How a Zeeman field on Cl polarizes the rest of HAlCl⁻

HAlCl⁻ lies in the yz plane, with z pointing from Al to Cl and H on the +y side. It has Al–H = 1.71 Å, Al–Cl = 2.31 Å and ∠HAlCl = 96°. Ĥ is the Coulomb Hamiltonian of 12 electrons (20 more are frozen) in 9 orbitals: 9a′² 10a′² 11a′² 3a″² 12a′² 13a′² of Hartree–Fock (RHF) in aug-cc-pVDZ, and the 3 virtual combinations closest to the STO-3G space. Its rounded integrals define a finite-basis problem, not the continuum one. Energies are in Eh, with totals counted from E(RHF) = −702.066 Eh. The Fock levels are 9a′ −0.859 (96% on Cl), 10a′ −0.349 (51% on Cl), 11a′ −0.269 (80% on Cl), 3a″ −0.260 (98% on Cl), 12a′ −0.235 (52% on Cl), 13a′ −0.069, 4a″ 0.386 (98% on Al), 14a′ 0.526 (85% on Al) and 15a′ 0.640 (71% on Al). Percentages are uncertified weights of orbitals on atoms and, below, of vectors in excitations i → a of the RHF determinant (only the largest are listed).

ψ is the lowest of 1316 ¹A′ states (in Cs), with energy E₀. Let O_b be the valence spin S_z on atom b, in Löwdin-orthogonalized projections of the valence STO-3G functions. Adding −εO_a to Ĥ, where a is Cl, changes ⟨O_b⟩ by εR_b to first order. Bound R_b, first when b is H. Bounds are rounded outwards. Widths are taken from the printed bounds; other table entries, intermediate steps and diagnostics use unrounded values.

As an exception, the self-response's ratio to the uncoupled one comes from the printed numbers. Its range is rounded outwards.

R_b = 2⟨f|K⁻¹|g⟩, where K = Ĥ − E₀, and f and g are O_aψ and O_bψ, both triplets. An untimed diagonalization, then verified, supplies ψ and the gap in K ⪰ Δ for each symmetry in which f has a part:
symmetry | states | lowest state | Δ | f consists of | ‖f‖ | ‖g‖ | ⟨f, g⟩
³A′ | 1680 | 97% 13a′ → 14a′ | 0.306 | 32% 10a′ → 14a′ and 18% 12a′ → 14a′ | 0.2916 | 0.3451 | −0.001

For any x and y, with residuals r = f − Kx and s = g − Ky, J = ⟨f, y⟩ + ⟨x, s⟩ is off by ⟨r|K⁻¹|s⟩. As ‖2K⁻¹ − 1/Δ‖ ≤ 1/Δ, R_b lies in 2J + (⟨r, s⟩ ± ‖r‖‖s‖)/Δ (Barnsley–Robinson). With x = y = 0 this is (−0.0009518 ± 0.2916×0.3451)/0.306 ≈ [−0.34, 0.33]. Taking x = f/ω, with f's mean excitation energy ω = 0.532, and y likewise, gives −0.0060 + (0.0003046 ± 0.1034×0.05322)/0.306 ≈ [−0.023, 0.014]. Later rows make J stationary in larger spaces: the span of O_cψ over all atoms c, or excitations of the determinant. Widths are relative to the uncertified R_b = −0.00518.
x and y | dimension | ms | 2J | centre shift | ± | R_b | relative width | R_a
x = y = 0 | 0 | 7 | 0 | −0.003 | 0.329 | [−0.34, 0.33] | 12900% | [0.00, 0.56]
x ∝ f, y ∝ g | 1 | 15 | −0.006 | 0.001 | 0.018 | [−0.023, 0.014] | 714% | [0.319, 0.390]
span of all O_cψ | 2 | 12 | −0.006 | 0.0008 | 0.018 | [−0.024, 0.013] | 714% | [0.319, 0.390]
singles | 11 | 29 | −0.005 | −0.0003 | 0.057 | [−0.07, 0.06] | 2510% | [0.32, 0.44]
up to doubles | 107 | 32 | −0.0056 | 0.0013 | 0.0445 | [−0.049, 0.041] | 1740% | [0.330, 0.406]
up to triples | 502 | 34 | −0.00518 | 0.00002 | 0.00107 | [−0.0063, −0.0041] | 42% | [0.3462, 0.3485]
up to quadruples | 1147 | 91 | −0.005191 | 0.000035 | 0.000305 | [−0.00547, −0.00485] | 12% | [0.34647, 0.34720]

The 2 vectors made from the correlated ψ give an interval 2.4 times narrower than the 107 excitations of the determinant.

For all atoms, beside the uncertified sum over uncoupled RHF orbitals:
b | bonds from Cl | ⟨f, g⟩ | uncoupled | x ∝ f, y ∝ g | span of all O_cψ | up to quadruples | first of all the trial spaces to fix the sign
Cl | 0 | 0.0850 | 0.183 | [0.319, 0.390] | [0.319, 0.390] | [0.34647, 0.34720] | x ∝ f, y ∝ g
Al | 1 | −0.0841 | −0.178 | [−0.398, −0.308] | [−0.390, −0.309] | [−0.34218, −0.34118] | x ∝ f, y ∝ g
H | 2 | −0.0010 | −0.005 | [−0.023, 0.014] | [−0.024, 0.013] | [−0.00547, −0.00485] | up to triples

Alternation of the sign with the number of bonds provably fails at H. By the best bounds on R_a, the self-response is 1.89 to 1.90 times the uncoupled one.